The three lowest ¹D levels of H⁻, with the repulsion screened at κ = 0.2

Two electrons move in continuous space around a fixed nucleus of charge 1. In atomic units,
H = p₁²/2 + p₂²/2 − 1/r₁ − 1/r₂ + exp(−0.2r₁₂)/r₁₂.
The ¹D sector has L = 2, even parity and symmetry in the positions of 1 and 2. Its continuum starts at E∞ = −0.5, the 1s energy of H. Enclose its lowest levels E₁ ≤ E₂ ≤ E₃, relative to the binding energies Bₖ = E∞ − Eₖ, taking the bound on E₄ from a homotopy.

Bounds and the final ranges are rounded outwards (lower ends down, upper ends up), but Ritz values along the path to the nearest. Gaps, shortfalls and margins come from the printed numbers, unless stated otherwise.

The start. Dropping exp(−0.2r₁₂)/r₁₂ leaves the hydrogenic H(0), whose lowest ¹D levels are at least −0.55556 (1s3d), −0.53125 (1s4d), −0.52000 (1s5d), −0.51389 (1s6d), −0.51021 (1s7d), −0.50782 (1s8d), −0.50618 (1s9d), −0.50500 (1s10d), −0.50414 (1s11d), −0.50348 (1s12d) and −0.50296 (1s13d).

The homotopy. H(t) = H(0) + t × exp(−0.2r₁₂)/r₁₂ increases with t, so a lower bound on a level holds for all later t. Each step picks a t at which level j is still under the known bound ρ on level j + 1, and bounds level j by Temple's inequality, Eⱼ ≥ ⟨H⟩ − σ²/(ρ − ⟨H⟩), for a function of 179 terms with variance σ². It starts from H(0)'s level 6, and rounds each bound down:
t | known | ⟨H(t)⟩ | σ² | new
1 | E₆ ≥ −0.50782 | −0.509116 | 7.60e-9 | E₅ ≥ −0.50913
1 | E₅ ≥ −0.50913 | −0.512073 | 3.08e-7 | E₄ ≥ −0.51218
So the index falls from 6 to 4, and that level's Ritz value at t = 1 is −0.51217.

The lowest Ritz values along the path, in the homotopy's space of 179 terms:
t | E₁ | E₂ | E₃ | E₄ | E₅
0 | −0.55556 | −0.53125 | −0.52000 | −0.51389 | −0.51020
0.25 | −0.55050 | −0.52934 | −0.51906 | −0.51335 | −0.50987
0.5 | −0.54677 | −0.52781 | −0.51827 | −0.51289 | −0.50958
0.75 | −0.54392 | −0.52656 | −0.51762 | −0.51251 | −0.50933
1 | −0.54170 | −0.52554 | −0.51706 | −0.51217 | −0.50912

Temple and Lehmann. Take the bound on E₄ as ρ = −0.51218. No level lies between E₃ and ρ, so (H − E₃)(H + 0.51218) ≥ 0. Any ψ with ⟨H⟩ < −0.51218 and variance σ² then gives E₃ ≥ ⟨H⟩ − σ²/(−0.51218 − ⟨H⟩). Temple's bound uses the third Rayleigh–Ritz function, and Lehmann's the function that maximizes the right-hand side, among
ψ = [w₂²P(Ω) + w₁w₂P(Ω − 2) + w₁²P(Ω − 4)] exp(−r₁ − 0.13r₂) + [w₂²P(Ω − 2) + w₁w₂P(Ω − 3)] exp(−r₁ − r₂) + (1 ↔ 2),
where wⱼ = xⱼ + iyⱼ, and each P(n) is any polynomial of degree n in r₁, r₂, r₁₂ (absent for n < 0). The table gives the Ritz upper bound, that function's variance, the two lower bounds, and the gap from Lehmann to Ritz.
Ω | terms | Ritz | σ² | Temple | Lehmann | gap/B₃ | seconds
1 | 4 | −0.029 | 0.0841 | – | – | – | 0.05
2 | 12 | −0.5156 | 1.89e-5 | −0.5212 | −0.5189 | 0.19 | 0.1
3 | 29 | −0.51680 | 3.08e-5 | −0.5235 | −0.51727 | 0.028 | 0.3
4 | 59 | −0.51700 | 3.09e-5 | −0.5235 | −0.51712 | 0.0070 | 0.7
5 | 107 | −0.517041 | 1.44e-5 | −0.5201 | −0.517081 | 0.0023 | 2
6 | 177 | −0.517056 | 3.69e-6 | −0.51782 | −0.517069 | 7.6e-4 | 4
Up to Ω = 1 the Ritz value exceeds −0.51218, so no lower bound is given. Interval arithmetic certifies −0.517069 ≤ E₃ ≤ −0.517056, and the upper bound gives the scale B₃ ≈ 0.01706.

A certificate of 12 terms:
ψ = (1 + 0.26r₂ + 0.0095r₁₂ − 0.029r₂² − 0.00022r₁r₂ + 0.00022r₁r₁₂ − 0.0003r₁₂² + 0.00059r₂³ + 0.0000027r₁₂³) w₂² exp(−r₁ − 0.13r₂) + (−1.5r₂ − 0.61r₁ + 1.9r₁₂) w₂² exp(−r₁ − r₂) + (1 ↔ 2)
has ⟨H⟩ ≈ −0.514297 and σ² ≈ 6.31e-6. Subtracting 6.31e-6/0.002117 gives E₃ ≥ −0.51728, which is 0.013 B₃ short of the upper bound. Refitting without each term in turn, with unrounded coefficients, multiplies the shortfall by 1.0, 1.1, 1.0, 2.0, 1.0, 1.0, 1.0, 4.2, 1.0, 1.0, 1.0, 1.1.

What mattered for E₃. With the space at Ω = 5 restricted in one way at a time, the unrounded bounds lie this far from the unrounded Ritz value at Ω = 6, in units of B₃:
restriction | terms | Ritz above | Lehmann below
full space | 107 | 9.0e-4 | 0.0014
without exp(−r₁ − r₂) | 80 | 0.012 | 0.0037
no r₁₂ in P | 48 | 0.0017 | 0.0034
even powers of r₁₂ in P | 68 | 0.0010 | 0.0029
P linear in r₁₂ | 78 | 9.2e-4 | 0.0017
P quadratic in r₁₂ | 95 | 9.0e-4 | 0.0014
only the factor w₂² | 76 | 0.0010 | 0.0019

Level 2. The lower bound on E₃, rounded down, now serves as ρ = −0.51707, with
ψ = [w₂²P(Ω) + w₁w₂P(Ω − 2) + w₁²P(Ω − 4)] exp(−r₁ − 0.21r₂) + [w₂²P(Ω − 2) + w₁w₂P(Ω − 3)] exp(−r₁ − r₂) + (1 ↔ 2).
Ω | terms | Ritz | σ² | Temple | Lehmann | gap/B₂ | seconds
1 | 4 | −0.5238 | 4.03e-4 | −0.584 | −0.540 | 0.63 | 0.05
2 | 12 | −0.5252 | 5.93e-5 | −0.5325 | −0.5268 | 0.063 | 0.2
3 | 29 | −0.52551 | 1.31e-5 | −0.5271 | −0.52590 | 0.015 | 0.3
4 | 59 | −0.525534 | 2.01e-6 | −0.52578 | −0.525560 | 0.0010 | 0.7
5 | 107 | −0.5255357 | 2.36e-7 | −0.525564 | −0.5255428 | 2.8e-4 | 2
6 | 177 | −0.52553589 | 2.16e-8 | −0.5255385 | −0.5255371 | 4.7e-5 | 4
At Ω = 2, by the unrounded values, Lehmann gives up about 4.7e-4 in ⟨H⟩ to cut σ² from 5.93e-5 to 1.49e-5. So −0.5255371 ≤ E₂ ≤ −0.52553589, and the upper bound gives the scale B₂ ≈ 0.02554.

A certificate of 11 terms:
ψ = (1 − 0.23r₂ + 0.016r₁₂ + 0.028r₂² − 0.00064r₁r₂ + 0.00065r₁r₁₂ − 0.00071r₁₂² − 0.00097r₂³ − 0.00000053r₁r₁₂² + 0.0000098r₁₂³) w₂² exp(−r₁ − 0.21r₂) + (−1.1r₂) w₂² exp(−r₁ − r₂) + (1 ↔ 2)
has ⟨H⟩ ≈ −0.522276 and σ² ≈ 1.92e-5. Subtracting 1.92e-5/0.005206 gives E₂ ≥ −0.52597, which is 0.017 B₂ short of the upper bound. Refitted without each term in turn, the shortfall grows by factors of 1.5, 1.3, 1.1, 1.6, 1.0, 1.0, 1.1, 2.4, 1.0, 1.0, 1.2.

Uncertified moments of three trial functions for E₂, where a cusp is the mean logarithmic slope of ψ at contact:
function | Ritz, Ω = 2 | Lehmann, Ω = 2 | Ritz, Ω = 6
⟨r₁⟩ = ⟨r₂⟩ | 14.81 | 16.38 | 13.87
⟨r₁₂⟩ | 28.17 | 31.30 | 26.29
⟨1/r₁₂⟩ | 0.04586 | 0.03715 | 0.04829
cusp in r₁ (Kato's value: −1) | −1.001 | −1.000 | −1.000

Level 1. The lower bound on E₂, rounded down, now serves as ρ = −0.5256, with
ψ = [w₂²P(Ω) + w₁w₂P(Ω − 2) + w₁²P(Ω − 4)] exp(−r₁ − 0.37r₂) + [w₂²P(Ω − 2) + w₁w₂P(Ω − 3)] exp(−r₁ − r₂) + (1 ↔ 2).
Ω | terms | Ritz | σ² | Temple | Lehmann | gap/B₁ | seconds
0 | 1 | −0.524 | 0.00283 | – | – | – | 0.01
1 | 4 | −0.5402 | 2.03e-4 | −0.555 | −0.5491 | 0.21 | 0.04
2 | 12 | −0.54163 | 2.00e-5 | −0.5429 | −0.54213 | 0.012 | 0.1
3 | 29 | −0.5416957 | 1.35e-6 | −0.541780 | −0.541726 | 7.3e-4 | 0.3
4 | 59 | −0.54169815 | 4.29e-8 | −0.5417009 | −0.5416992 | 2.5e-5 | 0.7
5 | 107 | −0.541698198 | 5.20e-9 | −0.54169853 | −0.54169838 | 4.4e-6 | 2
6 | 177 | −0.541698200 | 9.92e-10 | −0.541698262 | −0.541698233 | 7.9e-7 | 4
Up to Ω = 0 the Ritz value exceeds −0.5256, so no lower bound is given. So −0.541698233 ≤ E₁ ≤ −0.541698200, and the upper bound gives the scale B₁ ≈ 0.04170.

A certificate of 10 terms:
ψ = (r₂ + 0.077r₁₂ − 0.12r₁r₂ + 0.12r₁r₁₂ + 0.0059r₂³ + 0.0074r₁r₂r₁₂ − 0.0073r₁r₁₂²) w₂² exp(−r₁ − 0.37r₂) + (−0.59 + 0.061r₁₂) w₁w₂ exp(−r₁ − 0.37r₂) + (1.9) w₂² exp(−r₁ − r₂) + (1 ↔ 2)
has ⟨H⟩ ≈ −0.541683 and σ² ≈ 3.51e-6. Subtracting 3.51e-6/0.016083 gives E₁ ≥ −0.54191, which is 0.0051 B₁ short of the upper bound. Refitted without each term in turn, the shortfall grows by factors of 14, 1.8, 4.4, 4.4, 20, 2.5, 2.5, 2.1, 1.6, 1.8.

Where the slack in E₁ is. By quadrature, each range of the larger distance holds these shares of the Ritz function's probability and variance:
max(r₁, r₂) | probability at Ω = 5 | σ² at Ω = 2 | σ² at Ω = 5
below 0.5 | < 0.1% | 0.1% | 0.3%
0.5 to 3 | < 0.1% | 43.7% | 33.4%
3 to 10 | 16.0% | 36.8% | 56.9%
10 to 40 | 84.0% | 19.4% | 9.2%
above 40 | < 0.1% | < 0.1% | 0.2%

What the starting level buys:
start at t = 0 | steps in t | E₄ ≥ | margin over E₃'s upper bound, in B₃
E₄ ≥ −0.51389 | none | −0.51389 | 0.19
E₅ ≥ −0.51021 | 1 | −0.51219 | 0.29
E₆ ≥ −0.50782 | 1, 1 | −0.51218 | 0.29
E₇ ≥ −0.50618 | 1, 1, 1 | −0.51218 | 0.29
E₈ ≥ −0.505 | 1, 1, 1, 1 | −0.51218 | 0.29
E₉ ≥ −0.50414 | 1, 1, 1, 1, 1 | −0.51218 | 0.29
E₁₀ ≥ −0.50348 | 1, 1, 1, 1, 1, 1 | −0.51218 | 0.29
E₁₁ ≥ −0.50296 | 1, 1, 1, 1, 1, 1, 1 | −0.51218 | 0.29

What follows. One unit of energy is about 27.211 eV, and the approximate values come from the lower ends. The last 2 columns show how far each lower bound falls short of the best upper one, divided by that level's scale.
k | Bₖ | ≈ Bₖ in eV | H(0) | Lehmann
1 | 0.041698200 to 0.041698233 | 1.13 | 0.33 | 7.9e-7
2 | 0.02553589 to 0.02553710 | 0.695 | 0.22 | 4.7e-5
3 | 0.017056 to 0.017069 | 0.464 | 0.17 | 7.6e-4
The fourth ¹D level is bound by at most 0.013.